Raising a lower bound a few operators at a time: one C–C π bond and two C–H σ bonds of the molecule OC=CO

The molecule C₂H₄O₂ (SMILES OC=CO, with its heavy atoms numbered from the left). Bond lengths in Å: C2–C3 1.32; C2–H6, C3–H7 1.08. We keep 6 electrons in 6 localized RHF/6-31G orbitals, and freeze the other 26. Filled in the mean field: 1 = σ(C2–H6), 2 = σ(C3–H7), 3 = π(C2–C3). Empty: 4 = π*(C2–C3), 5 = σ*(C2–H6), 6 = σ*(C3–H7).

Let a_p and b_p remove an up and a down electron from orbital p, and E_pq = a_p†a_q + b_p†b_q. Then H = Σ h_pq E_pq + ½ Σ (pq|rs) (E_pq E_rs − δ_qr E_ps) is defined by these rounded integrals, with h_pq = h_qp and (pq|rs) = (qp|rs) = (rs|pq). Any others are set to zero. That can drop small repulsion integrals, apart from their mean field, which we add to h. With that and the rounding, this H is only a model of the active space. Energies are in millihartree.
h11 = −2602, h22 = −2602, h33 = −2362, h44 = −2056, h55 = −1684, h66 = −1684, h12 = 60, h15 = −227, h16 = −1, h25 = −1, h26 = −227, h56 = 34
(11|11) = 697, (11|22) = 222, (11|33) = 379, (11|44) = 394, (11|55) = 648, (11|66) = 226, (22|22) = 697, (22|33) = 379, (22|44) = 394, (22|55) = 226, (22|66) = 648, (33|33) = 466, (33|44) = 465, (33|55) = 375, (33|66) = 375, (44|44) = 487, (44|55) = 390, (44|66) = 390, (55|55) = 653, (55|66) = 229, (66|66) = 653
(12|12) = 2, (13|13) = 20, (14|14) = 26, (15|15) = 159, (16|16) = 3, (23|23) = 20, (24|24) = 26, (25|25) = 3, (26|26) = 159, (34|34) = 137, (35|35) = 13, (36|36) = 13, (45|45) = 18, (46|46) = 18, (56|56) = 2
(11|12) = −2, (11|15) = 10, (11|16) = 30, (11|25) = −18, (11|26) = 37, (11|34) = 114, (11|56) = 4, (22|12) = −2, (22|15) = 37, (22|16) = −18, (22|25) = 30, (22|26) = 10, (22|34) = −114, (22|56) = 4, (33|12) = −10, (33|15) = 79, (33|26) = 79, (33|56) = 9, (44|12) = −9, (44|15) = 88, (44|16) = 2, (44|25) = 2, (44|26) = 88, (44|56) = 12, (55|12) = −2, (55|15) = −7, (55|16) = 27, (55|25) = −18, (55|26) = 36, (55|34) = 111, (55|56) = 3, (66|12) = −2, (66|15) = 36, (66|16) = −18, (66|25) = 27, (66|26) = −7, (66|34) = −111, (66|56) = 3
(12|15) = −7, (12|26) = −7, (13|14) = 22, (13|35) = 14, (13|45) = 16, (14|24) = −4, (14|35) = 16, (14|36) = 2, (14|45) = 19, (15|25) = 2, (15|26) = 8, (15|34) = 38, (15|56) = 12, (16|25) = −2, (16|26) = 2, (16|34) = 12, (23|24) = −22, (23|36) = 14, (23|46) = −16, (24|35) = −2, (24|36) = −16, (24|46) = 19, (25|34) = −12, (26|34) = −38, (26|56) = 12, (35|45) = 15, (36|46) = −15

E₀ is the lowest energy of this finite-basis H for 6 electrons with total spin 0. ⟨H⟩ is linear in the moments γ_pq = ⟨E_pq⟩ and Γ(pq|rs) = ⟨E_pq E_rs⟩ − δ_qr γ_ps, the spin-free one- and two-electron reduced density matrices (RDMs). As H is real, we can take the state to be real, with γ_pq = γ_qp and Γ(pq|rs) = Γ(rs|pq) = Γ(qp|sr). Minimizing ⟨H⟩ over all values of the moments that meet a chosen set of necessary conditions is a semidefinite program, and gives a lower bound (the variational 2-RDM method, or bootstrap).

Our operators are the excitations E_pq, the triplet excitations M_pq = √6 b_p†a_q, the singlet pairs S_pq = b_q a_p + b_p a_q, the triplet pairs T_pq = √6 a_q a_p, the hole pairs S† and T†, and c_p = √2 a_p and c†. The square roots only clear fractions. Averaging a state over all directions of its spin leaves γ and Γ unchanged, so we always do so, for trial states too. Then γ and Γ determine the averages of our operators' products. Normal ordering gives
⟨E_pq†E_rs⟩ = δ_pr γ_qs + Γ(qp|rs)
⟨M_pq†M_rs⟩ = 3δ_pr γ_qs − Γ(qp|rs) − 2Γ(qs|rp)
⟨S_pq†S_rs⟩ = Γ(pr|qs) + Γ(ps|qr)
For holes, add 2δ_pq w_rs + 2δ_rs w_pq − δ_ps w_rq − δ_rq w_ps to each Γ(pq|rs), where w = δ − γ.

The N-representability conditions that we impose are:
- Sum rules, two for the number of electrons and one for the total spin: Σ γ_pp = 6, Σ_r Γ(pq|rr) = 5γ_pq and Σ_r Γ(pr|rq) = −γ_pq.
- Box bounds: 0 ≤ γ_pp ≤ 2, 0 ≤ Γ(pp|qq) ≤ 4, and any other γ is within ±1 and Γ within ±2.
- ⟨A†A⟩ ≥ 0 for each single operator A above.
- The square O†O has ⟨O†O⟩ ≥ 0 for every real combination O of the operators in a chosen basis, so that their moment matrix ⟨A†B⟩ is positive semidefinite. It has a block for each type of operator, and the constant 1 counts as type E. Complete blocks give the P (S, T), Q (S†, T†) and G (E, M) conditions.

This H is small enough to diagonalize, so we do that first. To make a trial state, we take the main kets of the exact lowest state, and optimize and round their amplitudes. This trial state, which we don't normalize, gives an upper bound. In its kets, pq creates the singlet pair a_p†b_q† + a_q†b_p†, and pp creates a_p†b_p†.
ψ = 200|11 22 33⟩ − 36|11 22 44⟩ − 17|11 33 66⟩ − 17|22 33 55⟩ − 4|11 23 46⟩ + 4|13 22 45⟩ − 3|11 33 44⟩ + 3|11 44 66⟩ − 3|22 33 44⟩ + 3|22 44 55⟩ + 2|33 55 66⟩ + |11 25 34⟩ − |15 26 33⟩ − |16 22 34⟩
Its energy is U ≈ −9494.072, and its correlation energy, counted from its first ket, is 58. The orbitals hold 1.98, 1.98, 1.93, 0.07, 0.02 and 0.02 electrons. By the gap we mean U minus the lower bound, and by a gain or loss a rise or fall of the lower bound. We also solve with complete blocks beforehand, and use that bound and E₀ to judge our progress and decide when to stop.

We start with the operators that come nearest to annihilating ψ, those whose ⟨A†A⟩ in ψ is under 0.2 times its average over all states with this number and spin:
Block E: all but the constant, E11, E22, E33, E41, E42, E43, E51, E52, E53, E61, E62 and E63
Block M: all but M41, M42, M43, M51, M52, M53, M61, M62 and M63
Block S: all but S11, S12, S13, S22, S23 and S33
Block S†: all but S44†, S45†, S46†, S55†, S56† and S66†
Block T: all but T12, T13 and T23
Block T†: all but T45†, T46† and T56†
Block c: c4, c5, c6
Block c†: c1†, c2†, c3†
The bound is then −11134.

At each step we look for single operators or small groups that would rule out the current minimizer, and shortlist them, mainly by cheap estimates that use ψ. We try each candidate by solving again, and keep the one that raises the bound most per operator. Those that we show or work through are picked afterwards: the winner, and a sample that favours large gains and violations. Choices are made before rounding, and ties or very near ties are broken arbitrarily. Gains, losses and computed bounds follow from the rounded gaps, so a very small gain or loss shows as zero. Moments, matrix entries, weights and other diagnostics are each rounded from unrounded values, so they can disagree in the last digits, or show as zero when small. Numbers are computed in floating point unless they are called proved. Proved bounds are rounded outwards, and the windows between them come from the printed numbers, as do percentages. By the minimizer we mean the optimal moments, taken near their analytic centre if they aren't unique.

The dual solution is a certificate: it writes ⟨H⟩ as the bound plus nonnegative terms, such as weighted squares. A term's slack is its value in ψ, so the slacks add up to the gap and show where the bound, or ψ, falls short. In a tight certificate, an operator's square can therefore have a large weight only if the operator nearly annihilates ψ. A certificate's split into squares isn't unique, so squares that we quote in different places can come from different splits.

Step 1. The gap is 1640. We try 30 candidates.
Slack in each block or other part of the certificate, leaving out any that rounds to zero: box bounds 1589, single operators 11, E 14, M 7, S 5, S† 8, T 2, T† 4.
Terms with most slack, taking at most one from each block: 159(2 + Γ(15|15)) has 291; 159(2 + Γ(26|26)) has 291; 137(2 + Γ(34|34)) has 226.
The off-diagonal moments that lower the minimizer's energy most, relative to ψ, are Γ(15|33) = −2 (0.00 in ψ; coefficient 158 in ⟨H⟩, counting every term with this moment), Γ(26|33) = −2 (0.00 in ψ; coefficient 158 in ⟨H⟩) and Γ(15|15) = −2 (−0.17 in ψ; coefficient 159 in ⟨H⟩).
As a check, we then solve for each operator not yet in block E, with these gains: the constant → 4; E11 → 4; E22 → 4; E33 → 4; E41 → 139; E42 → 139; E43 → 624; E51 → 474; E52 → 73; E53 → 98; E61 → 73; E62 → 474; E63 → 98.
And for each not yet in block M: M41 → 303; M42 → 303; M43 → 457; M51 → 398; M52 → 46; M53 → 261; M61 → 46; M62 → 398; M63 → 261.
And for each not yet in block S: S11 → 356; S12 → 36; S13 → 145; S22 → 356; S23 → 145; S33 → 300.
And for each not yet in block S†: S44† → 367; S45† → 145; S46† → 145; S55† → 341; S56† → 4; S66† → 341.
And for each not yet in block T: T12 → 20; T13 → 2; T23 → 2.
And for each not yet in block T†: T45† → 2; T46† → 2; T56† → 20.
And for each not yet in block c: c1 → 2; c2 → 2; c3 → 0.
The best of these is also the best of our candidates. We keep E43, which moves an electron from π(C2–C3) to π*(C2–C3). To see why E34 and E43 go together, note that E34|11 22 44⟩ = E43|11 22 33⟩. These kets have amplitudes −36 and 200 in ψ, so they cancel in E34 + 0.18 E43. Its square averages to 0.0020 in ψ, against 0.064 for E34 alone. The new certificate has E43 in the square of E34 + 0.55 E15 − 0.55 E26 + 0.37 E43 + …, with weight 186, and its cross terms with E43 supply all of the coefficient 137 of Γ(34|34) in ⟨H⟩.

Step 2. The gap is 1016. We try 28 candidates, and show 8.
Slack by part: box bounds 966, E 21, M 11, S 5, S† 8, T 1, T† 4.
Terms with most slack: 159(2 + Γ(15|15)) has 291; 159(2 + Γ(26|26)) has 291; 32(2 + Γ(14|35)) has 63.
(a) The minimizer has Γ(15|25) = −2 (0.00 in ψ; coefficient 4 in ⟨H⟩) and Γ(25|25) = −2 (0.00 in ψ; coefficient 3 in ⟨H⟩). For A = M15, B = M25 and C = M52,
⟨A†A⟩ = 3γ55 − 2Γ(11|55) − Γ(15|51) = 0.06
⟨A†B⟩ = −2Γ(12|55) − Γ(15|52) = 0.00, ⟨B†B⟩ = 3γ55 − 2Γ(22|55) − Γ(25|52) = 0.00
⟨A†C⟩ = −3Γ(15|25) = 6, ⟨B†C⟩ = −3Γ(25|25) = 6, ⟨C†C⟩ = 3γ22 − 2Γ(22|55) − Γ(25|52) = 5.88
So O = A + B − C has ⟨O†O⟩ = −18, against 5.9 in ψ.
Adding M52 would constrain Γ(15|26), Γ(24|35), Γ(15|25), Γ(16|25) and Γ(25|25), whose box-bound terms have slack 32 + 8 + 8 + 8 + 6 = 62. It gains 40.
(b) The minimizer has Γ(14|14) = −2 (−0.03 in ψ; coefficient 26 in ⟨H⟩), Γ(24|24) = −2 (−0.03 in ψ; coefficient 26 in ⟨H⟩), γ11 = 1.98, γ22 = 1.98, γ44 = 0.07, Γ(11|11) = 1.96, Γ(12|12) = 0, Γ(22|22) = 1.96 and Γ(44|44) = 0.00. For O = S11† + S22† + S44†,
⟨O†O⟩ = [4 − 4γ11 + 2Γ(11|11)] + [4 − 4γ22 + 2Γ(22|22)] + [4 − 4γ44 + 2Γ(44|44)] + 4Γ(12|12) + 4Γ(14|14) + 4Γ(24|24) = 0.00 + 0.00 + 3.72 + 0.00 − 8.00 − 8.00 = −12.28, against 3.7 in ψ.
Adding S44† would constrain Γ(14|14), Γ(24|24) and Γ(14|24), whose box-bound terms have slack 51 + 51 + 16 = 118. It gains 127.
Gains from other candidates: E42 → 136; E62 → 319; M51 → 340; M62 → 340; S11 → 340; S22 → 340.
We keep M51, which moves an electron from σ(C2–H6) to σ*(C2–H6) and flips its spin.

Step 3. The gap is 676. We try 27 candidates.
Terms with most slack: 159(2 + Γ(26|26)) has 291; 32(2 − Γ(24|36)) has 63.
Off the diagonal, the energy is lowered most by Γ(26|33) = −2 (0.00 in ψ; coefficient 158 in ⟨H⟩), Γ(26|26) = −2 (−0.17 in ψ; coefficient 159 in ⟨H⟩), Γ(11|26) = −1.94 (0.00 in ψ; coefficient 74 in ⟨H⟩) and Γ(24|36) = 2 (0.04 in ψ; coefficient −32 in ⟨H⟩).
As a check, we then solve for each operator not yet in block E, with these gains: the constant → 2; E11 → 3; E22 → 3; E33 → 2; E41 → 74; E42 → 132; E51 → 47; E52 → 35; E53 → 34; E61 → 42; E62 → 305; E63 → 92.
And for each not yet in block M: M41 → 76; M42 → 128; M43 → 83; M52 → 43; M53 → 40; M61 → 50; M62 → 319; M63 → 87.
And for each not yet in block S: S11 → 73; S12 → 26; S13 → 11; S22 → 325; S23 → 73; S33 → 55.
And for each not yet in block S†: S44† → 124; S45† → 12; S46† → 74; S55† → 51; S56† → 2; S66† → 321.
And for each not yet in block T: T12 → 35; T13 → 6; T23 → 31.
And for each not yet in block T†: T45† → 8; T46† → 34; T56† → 35.
And for each not yet in block c: c1 → 0; c2 → 2; c3 → 0.
And for each not yet in block c†: c4† → 0; c5† → 0; c6† → 2.
The best of these is also the best of our candidates. We keep S22, which takes a singlet pair from σ(C3–H7).

In tables, O combines the new operators, and perhaps some already in the basis, so that its square has a negative average at the minimizer.

Step 4. The gap is 351. We try 26 candidates, and show 9.
Slack by part: box bounds 248, E 30, M 39, S 24, S† 8, T† 2.
Terms with most slack: 32(2 − Γ(24|36)) has 63; 26(2 + Γ(14|14)) has 51.
Off the diagonal, the energy is lowered most by Γ(11|34) = −0.35 (0.00 in ψ; coefficient 228 in ⟨H⟩), Γ(24|36) = 2 (0.04 in ψ; coefficient −32 in ⟨H⟩), Γ(15|15) = −0.50 (−0.17 in ψ; coefficient 159 in ⟨H⟩) and Γ(14|14) = −2 (−0.03 in ψ; coefficient 26 in ⟨H⟩).
The minimizer has Γ(16|16) = −2 (0.00 in ψ; coefficient 3 in ⟨H⟩), Γ(36|36) = −2 (0.00 in ψ; coefficient 13 in ⟨H⟩), γ11 = 1.86, γ33 = 1.88, γ66 = 0.13, Γ(11|11) = 1.73, Γ(13|13) = 0.00, Γ(33|33) = 1.77 and Γ(66|66) = 0.11. For O = S11† + S33† + S66†,
⟨O†O⟩ = [4 − 4γ11 + 2Γ(11|11)] + [4 − 4γ33 + 2Γ(33|33)] + [4 − 4γ66 + 2Γ(66|66)] + 4Γ(13|13) + 4Γ(16|16) + 4Γ(36|36) = 0.02 + 0.02 + 3.70 + 0.00 − 8.00 − 8.00 = −12.26, against 4.1 in ψ.
Adding S66† would constrain Γ(36|36), Γ(16|26) and Γ(16|16), whose box-bound terms have slack 26 + 8 + 6 = 40. It gains 61.
Other candidates:
add | O | ⟨O†O⟩ | in ψ | gain
E42 | E14 + E36 − E42 | −6.2 | 1.8 | 80
E63 | E24 − E36 − E63 | −6.2 | 1.8 | 92
M41 | M14 − 0.7 M41 | −5.6 | 2.7 | 78
M43 | M25 + M26 + 0.9 M43 | −11 | 4.5 | 83
M61 | M16 − M61 + 0.9 M26 | −17 | 5.9 | 50
M63 | M36 − 0.7 M63 | −5.6 | 2.8 | 88
S44† | S11† + 0.6 S44† | −3.5 | 1.4 | 73
S46† | S23† − 0.7 S46† | −2.5 | 0.84 | 78
We keep E63, which moves an electron from π(C2–C3) to σ*(C3–H7).

Step 5. The gap is 258.9. We try 25 candidates, and show 13.
Slack by part: box bounds 151, E 35, M 40, S 23, S† 8, T† 2.
(a) The minimizer has Γ(16|26) = −2 (0.00 in ψ; coefficient 4 in ⟨H⟩), γ22 = 1.87, γ66 = 0.13, Γ(16|61) = −0.11 and Γ(26|62) = 0.00. For O = E16 + 0.6 E62,
⟨O†O⟩ = [γ66 + Γ(16|61)] + 0.36[γ22 + Γ(26|62)] + 1.2Γ(16|26) = 0.02 + 0.67 − 2.40 = −1.71, against 0.71 in ψ.
Adding E62 would constrain Γ(15|26) and Γ(16|26), whose box-bound terms have slack 36 + 8 = 44. It gains 58.1.
(b) The minimizer has Γ(14|14) = −2 (−0.03 in ψ; coefficient 26 in ⟨H⟩), Γ(11|11) = 1.73 and Γ(44|44) = 0.03. For O = S44 + 0.7 S11,
⟨O†O⟩ = 2Γ(44|44) + 0.98Γ(11|11) + 2.8Γ(14|14) = 0.06 + 1.70 − 5.60 = −3.84, against 2.0 in ψ.
Adding S11 would constrain Γ(14|14) and Γ(16|16), whose box-bound terms have slack 51 + 6 = 57. It gains 73.8.
Gains from other candidates: E41 → 63.1; E53 → 31.4; M41 → 71.5; M42 → 27.5; M43 → 19.7; M52 → 32.9; M53 → 40.5; M61 → 42.7; M62 → 18.8; S44† → 70.4; T12 → 30.6.
We keep S11, which takes a singlet pair from σ(C2–H6).

Step 6. The gap is 185.1. We try 25 candidates, and show 13.
Terms with most slack: 18(2 + Γ(15|26)) has 36; 13(2 + Γ(35|35)) has 26.
(a) The minimizer has Γ(16|26) = −2 (0.00 in ψ; coefficient 4 in ⟨H⟩), γ22 = 1.90, γ66 = 0.10, Γ(16|61) = −0.08 and Γ(26|62) = 0.00. For O = E16 + 0.6 E62,
⟨O†O⟩ = [γ66 + Γ(16|61)] + 0.36[γ22 + Γ(26|62)] + 1.2Γ(16|26) = 0.02 + 0.68 − 2.40 = −1.70, against 0.71 in ψ.
Adding E62 would constrain Γ(15|26) and Γ(16|26), whose box-bound terms have slack 36 + 8 = 44. It gains 56.2.
(b) The minimizer has Γ(11|22) = 3.72, Γ(12|21) = −1.76 and Γ(66|66) = 0.09. For O = S66 + 0.8 S12,
⟨O†O⟩ = 2Γ(66|66) + 0.64[Γ(11|22) + Γ(12|21)] + 3.2Γ(16|26) = 0.18 + 1.25 − 6.40 = −4.97, against 1.3 in ψ.
Adding S12 would constrain Γ(15|26), Γ(14|24) and Γ(16|26), whose box-bound terms have slack 36 + 16 + 8 = 60. It gains 30.1.
(c) The minimizer has Γ(15|26) = −2 (−0.02 in ψ; coefficient 16 in ⟨H⟩), γ11 = 1.90 and Γ(15|51) = 0.00. For O = E26 + 0.6 E51,
⟨O†O⟩ = [γ66 + Γ(26|62)] + 0.36[γ11 + Γ(15|51)] + 1.2Γ(15|26) = 0.10 + 0.68 − 2.40 = −1.62, against 0.71 in ψ.
Adding E51 would constrain Γ(15|26), whose box-bound term has slack 36. It gains 44.2.
Gains from other candidates: M43 → 15.8; M53 → 34.6; M61 → 36.8; S44† and S66† → 50.6; S45† → 12.0; S55† → 38.1; S66† → 26.7; T12 → 29.7; T23 → 6.3; T56† → 30.8.
We keep E62, which moves an electron from σ(C3–H7) to σ*(C3–H7).

Step 7. The gap is 128.9. We try 24 candidates, and show 7.
Terms with most slack: 13(2 + Γ(35|35)) has 26; 8.0(2 − Γ(14|24)) has 16.
Off the diagonal, the energy is lowered most by Γ(26|26) = −0.35 (−0.17 in ψ; coefficient 159 in ⟨H⟩), Γ(15|15) = −0.35 (−0.17 in ψ; coefficient 159 in ⟨H⟩), Γ(35|35) = −2 (0.00 in ψ; coefficient 13 in ⟨H⟩) and Γ(34|34) = −0.51 (−0.35 in ψ; coefficient 137 in ⟨H⟩).
The minimizer has Γ(35|35) = −2 (0.00 in ψ; coefficient 13 in ⟨H⟩), γ33 = 1.86, γ55 = 0.08, Γ(33|55) = 0.11 and Γ(35|53) = −0.06. For O = M35 − 0.6 M53,
⟨O†O⟩ = [3γ55 − 2Γ(33|55) − Γ(35|53)] + 0.36[3γ33 − 2Γ(33|55) − Γ(35|53)] + 3.6Γ(35|35) = 0.08 + 1.95 − 7.20 = −5.17, against 2.1 in ψ.
Adding M53 gains 34.4.
Other candidates:
add | O | ⟨O†O⟩ | in ψ | gain
E53 | E35 + 0.6 E53 | −1.7 | 0.69 | 32.9
M42 | M14 + 0.6 M42 | −5.1 | 2.1 | 24.9
M43 | M25 + 0.5 M43 | −2.7 | 1.4 | 19.7
M52 | M34 + 0.5 M52 | −2.4 | 1.7 | 8.0
S55† | S33† + 0.6 S55† | −3.3 | 1.6 | 34.9
S66† | S22† + 0.2 S66† | −0.13 | 0.053 | 12.6
We keep S55†, which puts a singlet pair into σ*(C2–H6). Note that S11†|22 33 55⟩ = S55†|11 22 33⟩. These kets have amplitudes −17 and 200 in ψ, so they cancel in S11† + 0.085 S55†. Its square averages to 0.0010 in ψ, against 0.030 for S11† alone. The new certificate has S55† in the square of S11† − 0.23 S15† + 0.19 S33† + 0.15 S55† + …, with weight 114, and its cross terms with S55† supply all of the coefficient 13 of Γ(35|35) in ⟨H⟩.

Step 8. The gap is 94.0. We try 25 candidates, and show 7.
Slack by part: box bounds 24, E 27, M 20, S 13, S† 7, T 1, T† 2.
Terms with most slack: 8.0(2 − Γ(14|24)) has 16; the square of E34 + 0.55 E15 + 0.4 E43 + 0.37 E55 + … with weight 157 has 15.
Off the diagonal, the energy is lowered most by Γ(34|34) = −0.53 (−0.35 in ψ; coefficient 137 in ⟨H⟩), Γ(26|26) = −0.32 (−0.17 in ψ; coefficient 159 in ⟨H⟩) and Γ(11|34) = −0.08 (0.00 in ψ; coefficient 228 in ⟨H⟩).
The minimizer has Γ(14|24) = 2 (0.00 in ψ; coefficient −8 in ⟨H⟩), γ11 = 1.94, γ22 = 1.94, γ44 = 0.15, Γ(11|22) = 3.84, Γ(12|21) = −1.88 and Γ(44|44) = 0.12. For O = S12† − 0.7 S44†,
⟨O†O⟩ = [2 − γ11 − γ22 + Γ(11|22) + Γ(12|21)] + 0.49[4 − 4γ44 + 2Γ(44|44)] − 2.8Γ(14|24) = 0.08 + 1.78 − 5.60 = −3.74, against 1.9 in ψ.
Adding S44† gains 27.0.
Other candidates:
add | O | ⟨O†O⟩ | in ψ | gain
E41 | E24 − 0.7 E41 | −1.9 | 0.94 | 21.4
E42 | E14 − 0.6 E42 | −1.7 | 0.69 | 27.8
M41 | M24 + 0.6 M41 | −5.2 | 2.1 | 20.5
M42 | M14 + 0.6 M42 | −5.2 | 2.1 | 26.4
S12 | S44 − 0.8 S12 | −4.9 | 1.4 | 15.7
S23 | S45 − 0.7 S23 | −2.0 | 0.93 | 10.1
We keep E42, which moves an electron from σ(C3–H7) to π*(C2–C3).

If a square averages to −v at the minimizer, forcing it up to zero should raise the bound by about kv²/2, where k is its stiffness. A new operator often gains more than that, since it allows other squares too. One extra solve gives the stiffness of every square: 1/k = gᵀ(∇²Φ)⁻¹g, where g is the gradient of that average with respect to the independent moments, and Φ = −μ Σ log det is the interior-point solver's barrier, summed over the blocks and scalar inequalities, at the central path's point with μ = gap/200. These estimates can be a poor guide, so we leave them out at steps where box bounds account for much of the gap.

Step 9. The gap is 66.2. We try 25 candidates, and show 11.
Slack by part: E 26, M 20, S 11, S† 6, T 1, T† 2.
Terms with most slack: the square of M34 + 0.8 M66 + 0.74 M15 + 0.43 M33 + … with weight 26 has 14; the square of E34 + 0.54 E15 + 0.39 E43 + 0.37 E55 + … with weight 163 has 14; the square of S55 + 0.71 S44 + 0.59 S66 − 0.33 S15 + … with weight 33 has 7.
(a) The minimizer has Γ(14|14) = −0.43 (−0.03 in ψ; coefficient 26 in ⟨H⟩), Γ(34|34) = −0.51 (−0.35 in ψ; coefficient 137 in ⟨H⟩), Γ(33|33) = 1.81 (1.93 in ψ), γ11 = 1.93, γ33 = 1.86, γ44 = 0.14, Γ(11|11) = 1.90, Γ(13|13) = 0.01 and Γ(44|44) = 0.11. For O = S11† + 0.9 S33† + 0.4 S44†,
⟨O†O⟩ = [4 − 4γ11 + 2Γ(11|11)] + 0.81[4 − 4γ33 + 2Γ(33|33)] + 0.16[4 − 4γ44 + 2Γ(44|44)] + 3.6Γ(13|13) + 1.6Γ(14|14) + 1.44Γ(34|34) = 0.08 + 0.15 + 0.59 + 0.04 − 0.69 − 0.73 = −0.56, against 0.22 in ψ.
Adding S44† would give the enlarged matrix the lowest eigenvalue −0.39, whose eigenvector's square has stiffness 130, which suggests a gain of 10. It gains 9.6.
(b) The minimizer has Γ(14|35) = −0.50 (−0.04 in ψ; coefficient 32 in ⟨H⟩) and Γ(34|34) = −0.51 (−0.35 in ψ; coefficient 137 in ⟨H⟩). For A = M34, B = M15, C = M43 and D = M51,
⟨A†A⟩ = 3γ44 − 2Γ(33|44) − Γ(34|43) = 0.32
⟨A†B⟩ = −2Γ(13|45) − Γ(15|43) = 0.09, ⟨B†B⟩ = 3γ55 − 2Γ(11|55) − Γ(15|51) = 0.20
⟨A†C⟩ = −3Γ(34|34) = 1.53, ⟨B†C⟩ = −2Γ(14|35) − Γ(15|34) = 1.24, ⟨C†C⟩ = 3γ33 − 2Γ(33|44) − Γ(34|43) = 5.46
⟨A†D⟩ = −2Γ(14|35) − Γ(15|34) = 1.24, ⟨B†D⟩ = −3Γ(15|15) = 0.71, ⟨C†D⟩ = −2Γ(13|45) − Γ(15|43) = 0.09, ⟨D†D⟩ = 3γ11 − 2Γ(11|55) − Γ(15|51) = 5.79
So O = A + 0.8B − 0.4C − 0.3D has ⟨O†O⟩ = −1.1, against 0.52 in ψ.
Adding M43 would give eigenvalue −0.63 and stiffness 77, so we expect 15. It gains 15.2.
Gains from other candidates: E41 → 6.6; E51 → 6.4; M41 → 5.7; M53 → 4.4; M62 → 1.4; M63 → 0.5; S13 → 7.6; S23 → 0.7; S45† → 8.6.
We keep M43, which moves an electron from π(C2–C3) to π*(C2–C3) and flips its spin. Note that M34|11 22 44⟩ = −M43|11 22 33⟩. These kets have amplitudes −36 and 200 in ψ, so they cancel in M34 − 0.18 M43. Its square averages to 0.0048 in ψ, against 0.19 for M34 alone. The new certificate has M43 in the square of M34 + 0.85 M66 + 0.57 M15 − 0.23 M43 + …, with weight 29, and its cross terms with M43 supply 40 of the coefficient 137 of Γ(34|34) in ⟨H⟩.

Step 10. The gap is 51.0. We try 26 candidates, and show 7.
Off the diagonal, the energy is lowered most by Γ(26|33) = −0.17 (0.00 in ψ; coefficient 158 in ⟨H⟩), Γ(22|34) = 0.11 (0.00 in ψ; coefficient −228 in ⟨H⟩), Γ(26|26) = −0.33 (−0.17 in ψ; coefficient 159 in ⟨H⟩) and Γ(15|34) = −0.29 (−0.04 in ψ; coefficient 76 in ⟨H⟩).
add | lowest eigenvector of the enlarged matrix | eigenvalue −v | eigenvector's square in ψ | k | kv²/2 | gain
E11, E22 | 0.5 E22 − 0.5 E34 − 0.5 E11 − 0.4 E55 + … | −0.14 | 0.010 | 680 | 6.7 | 21.4
E11, E22, E51 | 0.6 E34 − 0.5 E22 + 0.4 E11 + 0.3 E55 + … | −0.15 | 0.022 | 660 | 7.4 | 25.6
E51 | 0.6 E34 + 0.6 E15 + 0.5 E26 + 0.2 E51 + … | −0.084 | 0.052 | 2600 | 9.2 | 8.4
M41 | 0.8 M14 + 0.4 M35 − 0.2 M13 − 0.2 M41 + … | −0.26 | 0.24 | 100 | 3.4 | 5.1
S33 | 0.8 S44 + 0.4 S66 + 0.3 S55 + 0.2 S33 + … | −0.19 | 0.14 | 110 | 2.0 | 3.6
S44† | 0.8 S11† + 0.5 S33† + 0.3 S44† + 0.3 S22† + … | −0.27 | 0.11 | 180 | 6.6 | 7.3
S66† | 0.9 S22† + 0.3 S33† + 0.2 S66† − 0.2 S26† + … | −0.14 | 0.068 | 450 | 4.4 | 9.8
We keep E11 and E22. The sum E11 + E55 counts the electrons in σ(C2–H6) and σ*(C2–H6) together, and that number fluctuates much less than its parts: its variance is 0.0010 in ψ, against 0.031 for E11 alone. The new certificate has E11 in the square of E66 + E22 − 0.99 E11 − 0.95 E55 − 0.85 E34 − 0.25 E43 + …, with weight 94, and its cross terms with E11 supply 206 of the coefficient 228 of Γ(11|34) in ⟨H⟩.

Steps 11 to 17, showing only what we keep:
step | gap | add | O | ⟨O†O⟩ | in ψ | gain
11 | 29.62 | S44† | S11† + S33† + 0.4 S44† + 0.3 S55† | −0.56 | 0.35 | 9.06
12 | 20.56 | E51 | E15 + 0.9 E34 + 0.2 E43 + 0.2 E51 | −0.072 | 0.021 | 5.44
13 | 15.12 | S66† | S22† + 0.1 S66† | −0.033 | 0.0018 | 3.48
14 | 11.64 | M62 | M26 − 0.9 M34 + 0.2 M43 − 0.1 M62 | −0.088 | 0.0045 | 1.21
15 | 10.43 | S33 | S44 + 0.9 S55 + 0.2 S33 + 0.1 S11 | −0.084 | 0.0030 | 1.43
16 | 9.00 | E52, E61 | E34 + 0.4 E26 + 0.15 E43 − 0.07 E52 + 0.07 E61 | −0.012 | 0.017 | 1.62
17 | 7.38 | 1 | E55 + 0.96 E11 − 1.9 | −0.0037 | 0.0014 | 0.78

With 19 operators added, the bound is −9500.67 and the gap is 6.60. We stop here, because little is left to gain in this way.

To judge what completing one block would gain, we can add up kv²/2 over the negative eigenvectors that it would have at the last minimizer:
block | lowest eigenvalue | Σ kv²/2 | gain
E | −0.0064 | 0.26 | 0.43
M | −0.024 | 0.37 | 0.54
S | −0.016 | 0.26 | 0.31
S† | −0.014 | 0.24 | 0.35
T | −0.00042 | 0.01 | 0.03
T† | −0.00073 | <0.01 | 0.02
Completing every block, which gives all of P, Q and G, would leave a gap of 5.75. Adding the T1 and T2 conditions as well, ⟨O†O + OO†⟩ ≥ 0 for every cubic O, would leave 0.767.

Call an orbital full if it holds over 1.5 electrons in ψ, empty if under 0.5, and otherwise half-full. This is what the bound loses when a whole class of operators is taken out of the basis, leaving aside the constant and any linear operators:
block | takes electrons from | puts them into | operators | loss
E | full | full | 8 | 20.38
E | empty | full | 9 | 383
E | full | empty | 7 | 365
E | empty | empty | 9 | 22.38
M | full | full | 9 | 0.55
M | empty | full | 9 | 67.8
M | full | empty | 3 | 67.6
M | empty | empty | 9 | 0.58
S | full, full | – | 3 | 2.18
S | empty, full | – | 9 | 0.14
S | empty, empty | – | 6 | 2.18
S† | – | full, full | 6 | 3.32
S† | – | empty, full | 9 | 0.20
S† | – | empty, empty | 3 | 3.30
T | empty, full | – | 9 | 0.02
T | empty, empty | – | 3 | 0.00
T† | – | full, full | 3 | 0.00
T† | – | empty, full | 9 | 0.01

The sum-of-squares certificate for the conditions that we chose, rounded to rational numbers and verified in exact arithmetic, proves E₀ ≥ −9500.67. These are some of its main squares:
weight | operator | slack
425 | E26 − 0.11 E34 + 0.1 E62 + 0.18 + … | 0.4
316 | E15 + 0.16 E34 − 0.1 E66 + 0.14 + … | 0.4
253 | E22 + 0.99 E66 − 0.31 E34 − 1.49 + … | 0.4
226 | E11 + E55 + 0.29 E34 − 2 + … | 0.3
153 | E34 + 0.18 E43 − 0.06 E25 + 0.06 E65 + … | 0.7
122 | M15 − 0.4 M44 − 0.37 M33 − 0.3 M66 + … | 0.4
Note that E26|11 33 66⟩ = E62|11 22 33⟩. These kets have amplitudes −17 and 200 in ψ, so they cancel in E26 + 0.085 E62. Its square averages to 0.0010 in ψ, against 0.015 for E26 alone.

With the trial state, we have proved −9500.67 ≤ E₀ ≤ −9494.07, a window of 6.60, or 11% of ψ's correlation energy. Our earlier diagonalization gave E₀ ≈ −9494.79, so the lower bound is off by 5.88 and the upper by 0.72.